Closed-form bounds for a C₂₁H₁₅ radical with four hexagons in the Hubbard model

The molecule is C₂₁H₁₅, with the SMILES [CH2]c1ccc2ccc3c4cccc(C=C)c4ccc3c2c1. Its 21 carbons, numbered in that order, have one π orbital each, and the 24 bonds are 1–2–…–15, 16–17–18–19–20–21, 2–21, 5–20, 8–19, 9–16 and 13–16. The Hamiltonian is H = −t Σ hᵢⱼ + U Σ nᵢ↑nᵢ↓, where hᵢⱼ = Σσ (c†ᵢσ cⱼσ + h.c.) hops along a bond. Here t = 1 and U = 4, so energies are in units of t.

We bracket E₀, the lowest energy of this finite lattice model with 21 π electrons, from the bond graph and its spectrum. Working figures are rounded, while bounds come from interval arithmetic.

Bounds are rounded outwards (lower ones down, upper ones up), and working figures to the nearest. Gaps and percentages come from the printed bounds, and a percentage after “at least” is rounded down.

The graph is bipartite, with the 11 atoms 1, 3, 5, 7, 9, 11, 13, 15, 17, 19 and 21 on one sublattice and 10 on the other, so by Lieb's theorem the ground state has spin 1/2. Its adjacency matrix A has one zero eigenvalue, and the others are ±x, where y = x² solves y¹⁰ − 24y⁹ + 241y⁸ − … + 128 = 0. So x = 2.5205, 2.2457, 1.8586, 1.5663, 1.5010, 1.2504, 1.1688, 0.8139, 0.7795 and 0.4933. Dropping the repulsion gives E₀ ≥ −2Σx ≥ −28.397.

At half filling the repulsion equals 2Σ(nᵢ − 1)². Shared equally among each atom's bonds, it leaves 24 dimers, whose lowest states are singlets at w/2 − √(w²/4 + 4), with w the mean of 4/degree over the two ends.

degrees | bonds | w | energy ≥
1 and 2 | 1 | 3 | −1.0000
1 and 3 | 1 | 8/3 | −1.0704
2 and 2 | 5 | 2 | −1.2361
2 and 3 | 11 | 5/3 | −1.3334
3 and 3 | 6 | 4/3 | −1.4416

These add up to −31.5679, worse than dropping the repulsion. Give each atom all of its repulsion and half of each hop. Its d neighbours act as one orbital with hopping √d/2, so that star's lowest energy is 1 − √(1 + d). With two of degree 1, 11 of degree 2 and eight of degree 3, E₀ ≥ −2×0.4143 − 11×0.7321 − 8×1.0000 = −16.8817.

Langer and Mattis's bound splits H − 21 by spin, into two copies of Tσ + Σsᵢ(nᵢσ − ½), where Tσ is one spin's hopping and sᵢ = 2nᵢ,−σ − 1 = ±1 is conserved. With s the diagonal matrix of those signs, each is at least −½tr√(A² + 1 − (As + sA)). Changing sign on one sublattice reverses only the last term, so by concavity it can be dropped:
E₀ ≥ 21 − tr√(A² + 1) ≈ 21 − 2(2.7116 + 2.4583 + 2.1105 + 1.8583 + 1.8036 + 1.6011 + 1.5382 + 1.2894 + 1.2679 + 1.1151) − 1 = −15.5080, and the certified bound is E₀ ≥ −15.509.

For upper bounds, let the two spins fill the negative levels of −A with opposite staggered potentials ±Δ. At Δ = 1.5, with ω = √(x² + Δ²), each eigenvalue ±x contributes −x²/ω to the hopping energy and Δ/ω to the total staggered moment.

x | eigenvalues | ω | x²/ω | Δ/ω
2.5205 | 2 | 2.933 | 2.166 | 0.511
2.2457 | 2 | 2.701 | 1.867 | 0.555
1.8586 | 2 | 2.388 | 1.447 | 0.628
1.5663 | 2 | 2.169 | 1.131 | 0.692
1.5010 | 2 | 2.122 | 1.062 | 0.707
1.2504 | 2 | 1.953 | 0.801 | 0.768
1.1688 | 2 | 1.902 | 0.718 | 0.789
0.8139 | 2 | 1.707 | 0.388 | 0.879
0.7795 | 2 | 1.690 | 0.360 | 0.888
0.4933 | 2 | 1.579 | 0.154 | 0.950
0.0000 | 1 | 1.500 | 0.000 | 1.000

The hopping energy is −20.188, and the moment per atom is m = 0.7492. Each atom's double occupancy is (1 − mᵢ²)/4, and uneven moments only lower the total, so this spin-density wave's repulsion is at most 21(1 − m²) ≈ 9.213, and E₀ ≤ −10.974. A self-consistent unrestricted determinant reaches −11.039, with |n↑ − n↓| = 0.89 (1), 0.87 (15), 0.78 (21), 0.77 (3, 4, 6, 10, 12, 14), 0.76 (7, 11, 17, 18), 0.68 (8, 9, 13, 16, 19, 20) and 0.67 (2, 5) on the atoms in brackets.

A product of singlets puts the six-electron ground state on the hexagons {2, 3, 4, 5, 20, 21} and {8, 9, 16, 17, 18, 19} (at most −3.6687 each) and the two-electron one on 6–7, 10–11, 12–13 and 14–15 (2 − √8 = −0.8284 each), and leaves one electron on atom 1. The other eight bonds average to zero, so E₀ ≤ −10.651.

With the unrestricted determinant, −15.509 ≤ E₀ ≤ −11.039, a gap of 40% of that state's binding energy from separate atoms. A matrix-product state of bond dimension 200 reaches −13.372, so at least 52% of that gap is on the upper side. The ground state is also a trial state at any other U′, with energy E₀ + (U′ − 4)D, where D = Σ⟨nᵢ↑nᵢ↓⟩. Langer and Mattis's bound is −22.086 at U′ = 1.5 and −9.629 at U′ = 8.5, so (−9.629 + 13.372)/4.5 ≤ D ≤ (−13.372 + 22.086)/2.5. The mean double occupancy D/21 therefore lies between 0.039 and 0.166.